Two-sided Dirac bounds for a quark with scalar confinement

In the continuum in two dimensions (ħ = c = 1, unit mass), the radial Dirac equations are G′ + κG/r = (1 + S + E − V)F and F′ − κF/r = (1 + S − E + V)G, with V = −0.8/√(r² + 1) and S = 0.4 ln(1 + r). Bound the lowest level above −1 for κ = −1/2, κ = −3/2 and κ = 1/2. Errors are relative to E.

Bounds are rounded outwards (lower ones down, upper ones up). Errors come from the printed numbers.

Eliminating F shows that Q = ∫[(G′ + κG/r)²/(1 + S + E − V) + (1 + S − E + V)G²] dr vanishes on an eigenfunction. Its denominator is positive for E > −1, as V ≤ S. Completing the square with any guess y(r) for −F/G gives Q ≥ ∫(1 + y²)(L − E)G² dr, where L = V + ((1 + S)(1 − y²) + y′ − 2κy/r)/(1 + y²). So E ≥ inf L. Since Q falls as E rises, any G with Q < 0 at a trial energy puts a level below it (Talman's minimax). Averages are taken in G². From a simple start, and with coefficients from convex optimization, each step adds the term that does best and can be rounded and proved in interval arithmetic, with near ties going to the shorter formula. A few of the others, picked by rank, are compared with it, using unrounded and uncertified optima. The tables give L at a few radii, the lower bound's error, and the time to round and prove it. Errors are measured from the middle of a validated node count's interval.

Take κ = −1/2.
1. With y = 0.3, L = V + (0.91(1 + S) + 0.3/r)/1.09 ≥ 0.748, tightest at r ≈ 0.74.
2. Adding e^(−r) removes 92% of the error. That gain would be 96% as large with r/√(4 + r²) and 46% with 1/(5 + r). With y = 0.42 − 0.42e^(−r), y′ + y/r = 0.42/r + 0.42(r − 1)e^(−r)/r and L ≥ 0.935, tightest at r ≈ 1.1.
3. Adding r e^(−r) removes 86% of the error. That gain would be 99% as large with e^(−0.5r) and 67% with r/(0.25 + r²). With y = 0.463 − 0.463e^(−r) − 0.0784r e^(−r), y′ + y/r = 0.463/r + 0.463(r − 1)e^(−r)/r + 0.0784(r − 2)e^(−r) and L ≥ 0.9493, tightest at r ≈ 0.57 and 1.8.
4. Adding r/(1 + r²) removes 46% of the error. That gain would be 83% as large with r/√(1 + r²) and 10% with 1/(5 + r). With y = 0.463 − 0.462e^(−r) − 0.148r e^(−r) + 0.0505r/(1 + r²), y′ + y/r = 0.463/r + 0.462(r − 1)e^(−r)/r + 0.148(r − 2)e^(−r) + 0.101/(1 + r²)² and L ≥ 0.9504, tightest at r ≈ 0.77 and 2.0.
A node count gives 0.951671 < E < 0.951672.
step | L(0.1) | L(0.5) | L(1.1) | L(1.9) | L(3) | error | time
1 | 2.823 | 0.805 | 0.795 | 0.963 | 1.137 | 21% | 20 ms
2 | 1.017 | 0.955 | 0.936 | 0.953 | 1.007 | 1.8% | 0.1 s
3 | 0.9630 | 0.9496 | 0.9514 | 0.9494 | 0.9664 | 0.25% | 0.3 s
4 | 0.9506 | 0.9517 | 0.9512 | 0.9505 | 0.9605 | 0.13% | 0.4 s
G = √r e^(−0.78r) has ⟨V + S⟩ ≈ −0.23232 and ⟨0.78²/(1.984 + S − V)⟩ ≈ 0.21568, whose sum is below −0.016, so E ≤ 0.984 (3.4%). G = √r e^(−1.33√(r² + 2.25)) has ⟨V + S⟩ ≈ −0.2652376 and ⟨(1.33r/√(2.25 + r²))²/(1.95179 + S − V)⟩ ≈ 0.2170219, whose sum is below −0.04821, so E ≤ 0.95179 (0.012%). The Schrödinger equation gives about 1.0241, rest mass included, which these bounds exclude even without the node count.

Take κ = −3/2.
1. With y = 0.3, L = V + (0.91(1 + S) + 0.9/r)/1.09 ≥ 1.245, tightest at r ≈ 1.6.
2. Adding r/√(4 + r²) removes 93% of the error. That gain would be 97% as large with 1/(2 + r). With y = 0.05 + 0.343r/√(4 + r²), y′ + 3y/r = 0.15/r + 0.343(16 + 3r²)/(4 + r²)^(3/2) and L ≥ 1.3127, tightest at r ≈ 0.86 and 2.5.
3. Adding 1/(2 + r) removes 38% of the error. That gain would be 88% as large with r e^(−2r). With y = 0.3 + 0.172r/√(4 + r²) − 0.511/(2 + r), y′ + 3y/r = 0.9/r + 0.172(16 + 3r²)/(4 + r²)^(3/2) − 1.022(3 + r)/(r(2 + r)²) and L ≥ 1.3145, tightest at r ≈ 1.1 and 2.8.
A node count gives 1.317414 < E < 1.317415.
step | L(0.5) | L(1.2) | L(2) | L(3) | L(5) | error | time
1 | 1.906 | 1.274 | 1.257 | 1.320 | 1.441 | 5.5% | 20 ms
2 | 1.3452 | 1.3163 | 1.3148 | 1.3150 | 1.3518 | 0.36% | 0.1 s
3 | 1.3696 | 1.3149 | 1.3160 | 1.3147 | 1.3279 | 0.22% | 0.2 s
G = r^(3/2) e^(−0.9r) has ⟨V + S⟩ ≈ 0.07240 and ⟨0.9²/(2.33 + S − V)⟩ ≈ 0.25727, whose sum is below 0.33, so E ≤ 1.33 (0.96%). G = r^(3/2) e^(−1.3√(r² + 4)) has ⟨V + S⟩ ≈ 0.0568222 and ⟨(1.3r/√(4 + r²))²/(2.31764 + S − V)⟩ ≈ 0.2608095, whose sum is below 0.31764, so E ≤ 1.31764 (0.017%).

Take κ = 1/2.
1. With y = −0.656/r + 0.3, y′ − y/r = 1.312/r² − 0.3/r and L ≥ 1.246, tightest at r ≈ 0 and 1.6.
2. Adding 1/(1 + r) removes 95% of the error. That gain would be 98% as large with r e^(−0.2r). With y = −0.58/r + 0.49 − 0.671/(1 + r), y′ − y/r = 1.16/r² − 0.49/r + 0.671(1 + 2r)/(r(1 + r)²) and L ≥ 1.3109, tightest at r ≈ 0.65 and 2.2.
3. Adding r/(5 + r) removes 83% of the error. That gain would be 99.5% as large with r/√(25 + r²). With y = −0.616/r + 0.386 − 0.4525/(1 + r) + 0.1708r/(5 + r), y′ − y/r = 1.232/r² − 0.386/r + 0.4525(1 + 2r)/(r(1 + r)²) − 0.1708r/(5 + r)² and L ≥ 1.31356, tightest at r ≈ 1.8 and 4.0.
A node count gives 1.314112 < E < 1.314114.
step | L(0.3) | L(1) | L(1.9) | L(2.9) | L(5) | error | time
1 | 1.591 | 1.322 | 1.253 | 1.319 | 1.457 | 5.2% | 0.1 s
2 | 1.3487 | 1.3134 | 1.3115 | 1.3126 | 1.3291 | 0.24% | 0.3 s
3 | 1.32176 | 1.31441 | 1.31358 | 1.31370 | 1.31383 | 0.042% | 0.4 s
G = r^(3/2) e^(−0.91r) has ⟨V + S⟩ ≈ 0.06669 and ⟨(2/r − 0.91)²/(2.327 + S − V)⟩ ≈ 0.25996, whose sum is below 0.327, so E ≤ 1.327 (0.98%). G = r^(3/2) e^(−1.32√(r² + 4)) has ⟨V + S⟩ ≈ 0.0512796 and ⟨(2/r − 1.32r/√(4 + r²))²/(2.31435 + S − V)⟩ ≈ 0.2630599, whose sum is below 0.31435, so E ≤ 1.31435 (0.018%).

Without the node counts, the best bounds above put E(−3/2) − E(−1/2) between 0.3627 and 0.3673, and E(1/2) − E(−3/2) between −0.0041 and −0.0001, which fixes the sign of this spin–orbit splitting.